An off-centre donor in a flat parabolic dot and a perpendicular magnetic field

The confinement has ω_x = 4 and ω_y = 4, and B = 2 lies along z. In effective atomic units and without spin, H = ½(p + A)² + 8(x − 0.5)² + 8y² − 1/r, with A = (−y, x). Enclose E, the lowest level, in the 2D continuum.

Bounds, including intermediate ones, are rounded outwards (lower ones down, upper ones up). Gaps and percentages come from the printed numbers.

Expanded, H = H₀ − 1/r with H₀ = ½p² + 8.5r² − 8x + L_z + 2. Its normal modes have Ω⁴ − 36Ω² + 256 = 0, or Ω = 3.123 and 5.123. So its spectrum starts at E₀ ≈ 4.123.

By the diamagnetic inequality, 0.355(p + A)² − 1/r ≥ −2/0.71. The rest of H is at least 2.173, so E ≥ −0.644. Giving 0.32p² to the attraction puts its level n = 1/2 at −2/0.64. Then H₀ − 0.32p² has Ω⁴ − 14.24Ω² + 26.2144 = 0, or Ω = 1.4739 and 3.4739; and a classical minimum of −0.25, so it's at least 2.223. Together, E ≥ −0.902. From above, the trial function e^(−λr) with n, m = 1/2, 0 has ⟨H⟩ = 0.5λ² − 2λ + 2 + 12.75/λ², and λ = 3 gives E ≤ 1.917.

To prove E ≥ ε, show that H − ε has no negative eigenvalue. For a share t of the kinetic energy, write H − ε = [t(p² + λ²)/2 − 1/r] + W. The bracket is diagonal in the Sturmians, which are Coulomb functions with the common exponent λ and ⟨1/r⟩ = 1. Its entries are tλn − 1, with n = radial nodes + |m| + ½, so only the first few are negative. If W ≥ 0, then W ≥ WP(PWP)⁻¹PW for any projector P (Aronszajn), and with P on a few Sturmians that leaves a finite matrix. For one function φ, with w = ⟨s, Wφ⟩ on each Sturmian s, the determinant changes sign, so that one negative eigenvalue is lifted, if ⟨φ, Wφ⟩ + Σw²/(tλn − 1) < 0. Sturmians left out of a table have w = 0.

Take t = 0.33, λ = 4 and ε = 0.61. Then H₀ − 0.165p² has Ω⁴ − 24.78Ω² + 107.95 = 0, or Ω = 2.3749 and 4.3749; and a classical minimum of −66/1039, so it's at least 3.3113. That is at least ε + tλ²/2 = 3.25, so W ≥ 0. For the single Sturmian φ with n, m = 1/2, 0, which L_z annihilates,
  Wφ = [1.34/r − 6.61 + 8.5r² − 8x]φ.
The table has each operator's element between s and φ at λ = 1. By scaling, w is their sum with the weights −6.61/4 = −1.6525, 8.5/4³ ≈ 0.132813 and −8/4² = −0.5, plus 1.34 for s = φ.
s (n, m) | overlap | r² | x | w | tλn − 1 | w²/(tλn − 1)
1/2, 0 | 1/2 | 3/4 | 0 | 0.61336 | −0.34 | −1.1065
3/2, 0 | −1/2 | −9/4 | 0 | 0.52742 | 0.98 | 0.28385
3/2, 1 | 0 | 0 | 3√2/8 | −0.26517 | 0.98 | 0.071750
3/2, −1 | 0 | 0 | 3√2/8 | −0.26517 | 0.98 | 0.071750
5/2, 0 | 0 | 9/4 | 0 | 0.29883 | 2.3 | 0.038826
5/2, 1 | 0 | 0 | −√6/8 | 0.15309 | 2.3 | 0.010190
5/2, −1 | 0 | 0 | −√6/8 | 0.15309 | 2.3 | 0.010190
7/2, 0 | 0 | −3/4 | 0 | −0.099610 | 3.62 | 0.00274
The last column and ⟨φ, Wφ⟩ = 0.61336 add up to −0.0038 < 0. That lifts the bracket's only negative entry, so E ≥ 0.61.

A mixture φ = Σ c·s does better, at t = 0.47, λ = 3 and ε = 0.76. Then H₀ − 0.235p² has Ω⁴ − 20.02Ω² + 64.16 = 0, or Ω = 2.0017 and 4.0017; and a classical minimum of −94/801, so it's at least 2.8843. That covers ε + tλ²/2 = 2.875. With ⟨X⟩ for ⟨s, Xφ⟩ at λ = 3,
  w = ⟨s, Wφ⟩ = 1.59·n·c − 3.26⟨1⟩ + 8.5⟨r²⟩ − 8⟨x⟩ + ⟨L_z⟩.
s (n, m) | c | ⟨1⟩ | ⟨r²⟩ | ⟨x⟩ | ⟨L_z⟩ | w | tλn − 1 | w²/(tλn − 1)
1/2, 0 | 20 | 3.16667 | 0.472222 | 0.117851 | 0 | 8.6477 | −0.295 | −253.50
3/2, 0 | 1 | −2.83333 | −1.30556 | −0.353553 | 0 | 3.3528 | 1.115 | 10.082
3/2, 1 | 1 | 0.500000 | 0.277778 | 1.00173 | 0.500000 | −4.3977 | 1.115 | 17.345
3/2, −1 | 1 | 0.500000 | 0.277778 | 1.00173 | −0.500000 | −5.3977 | 1.115 | 26.130
5/2, 0 | 0 | −0.333333 | 1.08333 | 0.353553 | 0 | 7.4665 | 2.525 | 22.079
5/2, 1 | 0 | −0.288675 | −0.481125 | −0.442269 | −0.288675 | 0.10100 | 2.525 | 0.00404
5/2, −1 | 0 | −0.288675 | −0.481125 | −0.442269 | 0.288675 | 0.67835 | 2.525 | 0.182
5/2, 2 | 0 | 0 | 0 | 0.24056 | 0 | −1.9245 | 2.525 | 1.47
5/2, −2 | 0 | 0 | 0 | 0.24056 | 0 | −1.9245 | 2.525 | 1.47
7/2, 0 | 0 | 0 | −0.138889 | −0.117851 | 0 | −0.23775 | 3.935 | 0.0144
7/2, 1 | 0 | 0 | 0.34021 | −0.096225 | 0 | 3.6616 | 3.935 | 3.4072
7/2, −1 | 0 | 0 | 0.34021 | −0.096225 | 0 | 3.6616 | 3.935 | 3.4072
7/2, 2 | 0 | 0 | 0 | −0.107583 | 0 | 0.86066 | 3.935 | 0.188
7/2, −2 | 0 | 0 | 0 | −0.107583 | 0 | 0.86066 | 3.935 | 0.188
9/2, 0 | 0 | 0 | −0.11111 | 0 | 0 | −0.94444 | 5.345 | 0.167
9/2, 1 | 0 | 0 | −0.087841 | 0 | 0 | −0.74665 | 5.345 | 0.104
9/2, −1 | 0 | 0 | −0.087841 | 0 | 0 | −0.74665 | 5.345 | 0.104
Here Σ cw = 166.5 and the last column sums to −167.2. Their total is negative, so E ≥ 0.76.

Now P takes all Sturmians with n ≤ N. The upper bound is Rayleigh–Ritz's in the same shells, with its own λ, and both are checked in interval arithmetic.
N | functions | λ | t | lower | upper | gap/binding | seconds, given λ
1/2 | 1 | 4 | 0.33 | 0.61 | 2.0 | 0.43 | 0.01
3/2 | 4 | 5 | 0.224 | 0.791 | 1.13 | 0.10 | 0.02
5/2 | 9 | 4 | 0.313 | 0.851 | 0.946 | 0.029 | 0.02
9/2 | 25 | 5 | 0.2182 | 0.8816 | 0.8874 | 0.0018 | 0.03
13/2 | 49 | 6 | 0.1595 | 0.88327 | 0.88377 | 1.5e-4 | 0.06
19/2 | 100 | 8 | 0.09458 | 0.8835486 | 0.8835546 | 1.9e-6 | 0.08
27/2 | 196 | 10 | 0.062 | 0.883551565 | 0.883551640 | 2.3e-8 | 0.08
With E₀ ≈ 4.1231056256, the binding energy obeys 3.239553985 ≤ E₀ − E ≤ 3.239554061, and relative gaps use its lower end. The earlier lower bounds fall short of the best upper one by 47% (diamagnetic inequality), 55% (shared kinetic energy), 8.4% (one-function projection) and 3.8% (mixture). For a host like InAs (mass 0.023, permittivity 15) the energy unit is 2.78 meV, so this level lies about 9.01 meV below E₀ at 1.11 T.

Perturbation theory from −2 adds 5.1875 at first order, and −11.22 (|m| = 0) and −5.25 (|m| = 1) at second order. Its total, −13.3, is below the best lower bound by 438% of the binding energy.

Keeping only the lowest angular momenta, at N = 13/2 and the same λ, with t searched afresh:
max abs(m) | its weight in ψ at N = 27/2 (uncertified) | lower | upper
0 | 0.87019 | 0.69 | 1.66
1 | 0.12037 | 0.8746 | 0.961
2 | 0.00880 | 0.88272 | 0.8907
3 | 6.0e-4 | 0.88319 | 0.88429
4 | 3.7e-5 | 0.88323 | 0.88380

The best Ritz function's moments (uncertified), with the first trial's in brackets, are ⟨1/r⟩ ≈ 4.57 (6.00), ⟨x²⟩ ≈ 0.146 (0.0833), ⟨y²⟩ ≈ 0.0799 (0.0833), ⟨x⟩ ≈ 0.219 (0) and ⟨L_z⟩ ≈ −0.0513 (0).

Varying the offset, which leaves E₀ the same:
offset | binding at least | at most
0.05 | 4.4551 | 4.4552
0.3 | 4.0042 | 4.0043
0.5 | 3.2395 | 3.2396
0.65 | 2.5275 | 2.5277

The lowest level of H + gx is concave in g, and its slope is the mean ⟨x⟩. So the chords between lower bounds at ±g and E ≤ 0.883551640 enclose that mean.
g | lower at g | lower at −g | mean ≥ | ≤
2 | 1.244950898 | 0.349302040 | 0.180 | 0.268
0.2 | 0.926499972 | 0.838901398 | 0.2147 | 0.2233
0.02 | 0.887922013 | 0.879164101 | 0.21851 | 0.21938